Casimir bounds for a Heisenberg magnet on an infinite decorated chain of three sites per cell

Site i has spin sᵢ and spin vector Sᵢ (ħ = 1). H is the sum of h over all shifts of the site numbers by multiples of 3. Enclose the ground-state energy per cell, e₀, for
  (a) h = 4S₁·S₃ + S₁·S₄ + S₂·S₃ + S₂·S₄ + S₂·S₅ + S₃·S₄, with all spins 1/2
  (b) h = 3S₁·S₃ + 2S₁·S₄ + 2S₂·S₃ + 2S₂·S₄ + 3S₂·S₅ − S₃·S₄, with spin 3/2 on site 1; 1/2 on sites 2 and 3
  (c) h = 2S₁·S₃ + 2S₁·S₄ + S₂·S₃ + S₂·S₄ + 2S₂·S₅ − S₃·S₄, with all spins 3/2

(a) Giving each term its own lowest eigenvalue, e₀ ≥ −27/4. Larger blocks can do better, and the addition of angular momenta solves some of them. Translates of a term count as the same term.

If the spins of two groups of sites add up to p ≥ q, the scalar product of their spin vectors is at least −q(p + 1). Allowing stars (a site with some of its neighbours), write h as the sum of the left sides in
  3S₁·S₃ ≥ −3·(1/2)·(3/2) = −9/4
  (1/2)S₄·(S₁ + S₂ + S₃ + S₆ + S₇) ≥ −(1/2)·(1/2)·(7/2) = −7/8
  (1/2)S₅·(S₂ + S₆ + S₇ + S₈) ≥ −(1/2)·(1/2)·3 = −3/4
  (1/2)S₃·(S₁ + S₂ + S₄) ≥ −(1/2)·(1/2)·(5/2) = −5/8
The shared terms add up: 3 + 1/2 + 1/2 = 4 for S₁·S₃; (1/2)·2 = 1 for S₁·S₄, S₂·S₅; 1/2 + 1/2 = 1 for S₂·S₄, S₃·S₄, S₂·S₃. So e₀ ≥ −9/2 = −4.5.

Over all pairs of a group with total spin S, Σ Sᵢ·Sⱼ = [S(S+1) − Σ sᵢ(sᵢ+1)]/2. Allowing fully connected groups, write h as the sum of the left sides in
  2S₁·S₃ ≥ −2·(1/2)·(3/2) = −3/2
  (1/2)S₄·(S₂ + S₆) ≥ −(1/2)·(1/2)·2 = −1/2
  (1/2)S₅·(S₂ + S₆ + S₇ + S₈) ≥ −3/4
  (1/2)S₃·(S₁ + S₂) ≥ −1/2
  S₁·S₃ + S₁·S₄ + S₃·S₄ ≥ (3/4 − 3·(3/4))/2 = −3/4
Here 2 + 1/2 + 1/2 + 1 = 4 for S₁·S₃; 1/2 + 1/2 = 1 for S₂·S₄, S₂·S₃; (1/2)·2 = 1 for S₂·S₅. So e₀ ≥ −4. Allowing bipartite blocks (two groups with every bond between them) gains nothing.

For an upper bound, take the state, repeated every six sites, with
  the singlets S₁·S₃ = S₂·S₅ = S₄·S₆ = −3/4
A bond between separate factors of the state gives ⟨Sᵢᶻ⟩⟨Sⱼᶻ⟩. Two cells give e₀ ≤ [4·(−3/4) − 3/4 + 4·(−3/4)]/2 = −27/8 = −3.375.

Hence −4 ≤ e₀ ≤ −3.375, a gap of 19% of the trial energy's depth below the spectrum's mean (at 0). A ring of 12 sites gives −3.640 (uncertified).

(b) Term by term, e₀ ≥ −73/4.

Allowing stars, write h as the sum of the left sides in
  −S₃·S₄ ≥ −3/4
  (3/2)S₁·S₃ ≥ −(3/2)·(1/2)·(5/2) = −15/8
  (1/2)S₄·(S₁ + S₆ + S₇) ≥ −(1/2)·(3/2)·(9/2) = −27/8
  (1/2)S₄·(S₁ + S₂ + S₆ + S₇) ≥ −(1/2)·(3/2)·5 = −15/4
  (3/2)S₅·(S₂ + S₆ + S₇ + S₈) ≥ −(3/2)·(1/2)·4 = −3
  (1/2)S₃·(S₁ + S₂) ≥ −3/4
Here 3/2 + 1/2 + 1/2 + 1/2 = 3 for S₁·S₃; (1/2)·2 + (1/2)·2 = 2 for S₁·S₄; 1/2 + 3/2 = 2 for S₂·S₄; (3/2)·2 = 3 for S₂·S₅; 3/2 + 1/2 = 2 for S₂·S₃. So e₀ ≥ −27/2 = −13.5. Allowing fully connected groups gains nothing. Allowing bipartite blocks gains nothing.

For an upper bound, take the state, repeated every six sites, with
  S₁ᶻ = 3/2, S₂ᶻ = S₆ᶻ = 1/2, S₃ᶻ = S₅ᶻ = −1/2, S₄ᶻ = −3/2
Two cells give e₀ ≤ [3·(3/2)·(−1/2) + 2·(3/2)·(−3/2) + 2·(1/2)·(−1/2) + 2·(1/2)·(−3/2) + 3·(1/2)·(−1/2) − (−1/2)·(−3/2) + 3·(−3/2)·(1/2) + 2·(−3/2)·(3/2) + 2·(−1/2)·(1/2) + 2·(−1/2)·(3/2) + 3·(−1/2)·(1/2) − (1/2)·(3/2)]/2 = −41/4 = −10.25.

Hence −13.5 ≤ e₀ ≤ −10.25, a gap of 32% of the trial energy's depth below the spectrum's mean (at 0). A ring of 9 sites, which the trial state does not fit, gives −9.815.

(c) Term by term, e₀ ≥ −129/4.

Allowing stars, write h as the sum of the left sides in
  −S₃·S₄ ≥ −9/4
  S₁·S₃ ≥ −(3/2)·(5/2) = −15/4
  S₄·(S₁ + S₆ + S₇) ≥ −(3/2)·(11/2) = −33/4
  S₅·(S₂ + S₆ + S₇ + S₈) ≥ −(3/2)·7 = −21/2
Here 1 + 1 = 2 for S₁·S₃; 1·2 = 2 for S₁·S₄, S₂·S₅. So e₀ ≥ −99/4 = −24.75. Allowing fully connected groups gains nothing. Allowing bipartite blocks gains nothing.

For an upper bound, take the state, repeated every six sites, with
  S₁ᶻ = S₂ᶻ = S₆ᶻ = −3/2, S₃ᶻ = S₄ᶻ = S₅ᶻ = 3/2
Two cells give e₀ ≤ [2·(−3/2)·(3/2) + 2·(−3/2)·(3/2) + (−3/2)·(3/2) + (−3/2)·(3/2) + 2·(−3/2)·(3/2) − (3/2)·(3/2) + 2·(3/2)·(−3/2) + 2·(3/2)·(−3/2) + (3/2)·(−3/2) + (3/2)·(−3/2) + 2·(3/2)·(−3/2) − (−3/2)·(−3/2)]/2 = −81/4 = −20.25.

Hence −24.75 ≤ e₀ ≤ −20.25, a gap of 22% of the trial energy's depth below the spectrum's mean (at 0).